Bazley's bounds for two particles on a sphere, with softened dipolar repulsion

Two spin-½ fermions on the surface of a sphere in ℝ³ have H = −½(∇₁² + ∇₂²) + V, with V = 10/(1 + r³) along the chord r, for unit radius. E is the lowest level of symmetry ¹D°, whose states are functions of r times (x₁y₂ − x₂y₁)(z₁ − z₂) + (x₁z₂ − x₂z₁)(y₁ − y₂).

Bounds are rounded outwards (lower ones down, upper ones up). Gaps come from the printed numbers.

Write the state as f(r) times the free state with orbital momenta 1 and 2. On f, H = 4 + K + V, and means ⟨…⟩ have the weight r⁵(4 − r²) on [0, 2]. Here Krᵏ = ¼k(k + 8) rᵏ − k(k + 4) rᵏ⁻², so Kr² = −12 + 5r² and Kr⁴ = −32r² + 12r⁴. ⟨Krᵏ⟩ = 0 and ⟨r⟩ = 32/21 give ⟨r²⟩ = 12/5, ⟨r³⟩ = 128/33, ⟨r⁴⟩ = 32/5, ⟨r⁵⟩ = 1536/143, ⟨r⁶⟩ = 128/7, ⟨r⁷⟩ = 2048/65, ⟨r⁸⟩ = 384/7, ⟨r⁹⟩ = 8192/85 and ⟨r¹¹⟩ = 98304/323.

K has eigenfunctions f₀ = 1, f₁ = 1 − (5/12)r² and f₂ = 1 − r² + (7/32)r⁴, at 0, 5 and 12, and ⟨f₁²⟩ = ⟨1 − (5/6)r² + (25/144)r⁴⟩ = 1 − 2 + 10/9 = 1/9 and ⟨f₂²⟩ = ⟨1 − 2r² + (23/16)r⁴ − (7/16)r⁶ + (49/1024)r⁸⟩ = 1 − 24/5 + 46/5 − 8 + 21/8 = 1/40. If P projects on the first n, Schwarz's inequality gives Bazley's V ≥ P(PV⁻¹P)⁻¹P. K plus this smaller operator is an n × n matrix with all other levels untouched, so its levels are lower bounds. V⁻¹ = (1 + r³)/10 needs
⟨f₀|1 + r³|f₀⟩ = ⟨1 + r³⟩ = 1 + 128/33 = 161/33
⟨f₀|1 + r³|f₁⟩ = ⟨1 − (5/12)r² + r³ − (5/12)r⁵⟩ = 1 − 1 + 128/33 − 640/143 = −256/429
⟨f₁|1 + r³|f₁⟩ = ⟨1 − (5/6)r² + r³ + (25/144)r⁴ − (5/6)r⁵ + (25/144)r⁷⟩ = 655/1287
⟨f₀|1 + r³|f₂⟩ = ⟨1 − r² + r³ + (7/32)r⁴ − r⁵ + (7/32)r⁷⟩ = 64/2145
⟨f₁|1 + r³|f₂⟩ = ⟨1 − (17/12)r² + r³ + (61/96)r⁴ − (17/12)r⁵ − (35/384)r⁶ + (61/96)r⁷ − (35/384)r⁹⟩ = −3712/36465
⟨f₂|1 + r³|f₂⟩ = ⟨1 − 2r² + r³ + (23/16)r⁴ − 2r⁵ − (7/16)r⁶ + (23/16)r⁷ + (49/1024)r⁸ − (7/16)r⁹ + (49/1024)r¹¹⟩ = 622663/5542680.
Normalized, V⁻¹ ≈ [[0.4879, −0.1790, 0.01887], [−0.1790, 0.4580, −0.1931], [0.01887, −0.1931, 0.4494]], which is inverted before rounding.
n = 1 gives the level 10/(161/33) ≈ 2.050 < 5, so E − 4 ≥ 2.049.
For n = 2, inverting and adding K gives [[2.39286, 0.93522], [0.93522, 7.54873]], with lowest eigenvalue 4.970795 − √(2.577935² + 0.93522²) ≈ 2.228 < 12, so E − 4 ≥ 2.228.
For n = 3, inverting and adding K gives [[2.444, 1.114, 0.376], [1.114, 8.174, 1.318], [0.376, 1.318, 14.776]], with lowest eigenvalue 2.234 < 21, so E − 4 ≥ 2.233.

Rayleigh–Ritz in the same functions gives upper bounds. Here are the bounds on E − 4, with gaps relative to V's shift of this level, about 2.23.
n | lower | upper | gap
1 | 2.049 | 2.450 | 18%
2 | 2.2284 | 2.2353 | 0.31%
4 | 2.233701 | 2.233736 | 0.0016%
8 | 2.23372994 | 2.23373008 | 6.3×10⁻⁶%
16 | 2.23373006634 | 2.23373006635 | 4.5×10⁻¹⁰%
Altogether 6.23373006634 ≤ E ≤ 6.23373006635.